100 spins with all-to-all anisotropic exchange: bounds from sums of squares

100 spins ½ in a fully symmetric state have ferromagnetic couplings along x and ferromagnetic ones along y, in a field (100, 0, 150). On the 101 states of S = 50, with [S_x, S_y] = iS_z,
H = −S_x² − 3 S_y² − 100 S_x − 150 S_z.
Bound the lowest eigenvalue E.

Bounds are rounded outwards (lower ones down, upper ones up). Gaps and percentages come from the printed numbers, unless stated otherwise.

A coherent state along the unit vector n has ⟨S_x²⟩ = 2475 n_x² + 25, so ⟨H⟩ = −2475 n_x² − 7425 n_y² − 5000 n_x − 7500 n_z − 100. At n = (0.505, √0.48995, 0.505), E ≤ −10681.56. At the unrounded minimum the curvatures of ⟨H⟩/S are 112.36 and 256.38, so harmonic fluctuations would lower its −10681.566 by (√256.38 − √112.36)²/4, to −10688.888 (uncertified). With m the projection on the unrounded best n, the states m = 49 and 48 lie 184 and 368 above m = 50, and |⟨50|H|48⟩| ≈ 51.2. Mixing m ≥ 48 gives E ≤ −10688.590, m ≥ 46 gives E ≤ −10689.127, m ≥ 42 gives E ≤ −10689.206 and m ≥ 34 gives E ≤ −10689.207.

Berezin–Lieb. H is an integral over coherent-state projectors, which resolve the identity, of a function found by S_x → 51 n_x and S_x² → 51·51.5 n_x² − 25.5. So E is at least that function's minimum on the sphere. The function is −2626.5 n_x² − 7879.5 n_y² − 5100 n_x − 7650 n_z + 102. Adding 7879.5 (n² − 1) and completing squares, E ≥ 102 − 7879.5 − 2550²/5253 − 3825²/7879.5 ≥ −10872.17.

Real squares. Adding 3 times the Casimir S_x² + S_y² + S_z² = 2550 gives H + 7650 = 2 S_x² + 3 S_z² − 100 S_x − 150 S_z. Completing each square, E ≥ −7650 − 50²/2 − 75²/3 ≥ −10775.00. Equality would need the sharp values S_x = 25 and S_z = 25, against ΔS_x ΔS_y ≥ |⟨S_z⟩|/2 = 12.5.

Complex squares are positive too, and bring in the commutators:
A = 2.001 S_x + 0.03 iS_y − 49.98, A†A = 4.004001 S_x² + 0.0009 S_y² − 200.01996 S_x − 0.06003 S_z + 2498.0004,
B = 3.001 S_z − 0.04 iS_y − 74.985, B†B = 0.0016 S_y² + 9.006001 S_z² − 0.12004 S_x − 450.05997 S_z + 5622.750225.
With 3.001 times the Casimir,
H + 7652.55 = 2.001 S_x² + 0.001 S_y² + 3.001 S_z² − 100 S_x − 150 S_z = A†A/2.001 + B†B/3.001 + r S_y² − 49.98²/2.001 − 74.985²/3.001,
where r = 0.001 − 0.03²/2.001 − 0.04²/3.001 ≈ 1.7×10⁻⁵ > 0. So E ≥ −7652.55 − 49.98²/2.001 − 74.985²/3.001 ≥ −10774.56.

Diagonalization gives E ≤ −10689.2077, which is about 7.64 below the best coherent state's −10681.566. Gaps are shares of that 7.64. The ground state's unrounded moments give ⟨A†A/2.001⟩ ≈ 43, ⟨B†B/3.001⟩ ≈ 42 and ⟨r S_y²⟩ ≈ 0.021. The harmonic estimate is too high by 4.2%. The best sums of squares of polynomials of degree d in the spin give these bounds, beside the (uncertified) moments of their dual solutions. Each row has its own certificate, which isn't printed, so d = 1 can beat the rounded squares above.
d | operators | E ≥ | gap | ⟨S_x²⟩ | ⟨S_y²⟩ | ⟨S_z²⟩ | ⟨S_x⟩ | ⟨S_z⟩ | time
1 | 4 | −10774.3995 | 1115% | 624.47 | 1300.76 | 624.77 | 24.99 | 24.99 | 30 ms
2 | 9 | −10690.3894 | 15% | 671.53 | 1223.85 | 654.62 | 25.50 | 25.32 | 70 ms
3 | 16 | −10689.2869 | 1.0% | 669.61 | 1226.13 | 654.26 | 25.46 | 25.30 | 0.1 s
4 | 25 | −10689.2148 | 0.093% | 669.34 | 1226.49 | 654.17 | 25.45 | 25.30 | 0.4 s
exact | – | −10689.2078 | – | 669.28 | 1226.57 | 654.15 | 25.45 | 25.30 | –

For other spins, with the linear terms multiplied by S/50, the energy, that scale and each method's gap are below. The row S = 50 uses the figures above, and the others unrounded ones.
S | E ≤ | scale | Berezin–Lieb | real squares | d = 1 | d = 2
25/2 | −681.70 | 3.26 | 1432% | 610% | 594% | 21%
25 | −2688.85 | 4.16 | 2227% | 1019% | 1005% | 30%
50 | −10689.20 | 7.64 | 2395% | 1123% | 1115% | 15%
100 | −42627.58 | 14.8 | 2460% | 1167% | 1163% | 7.6%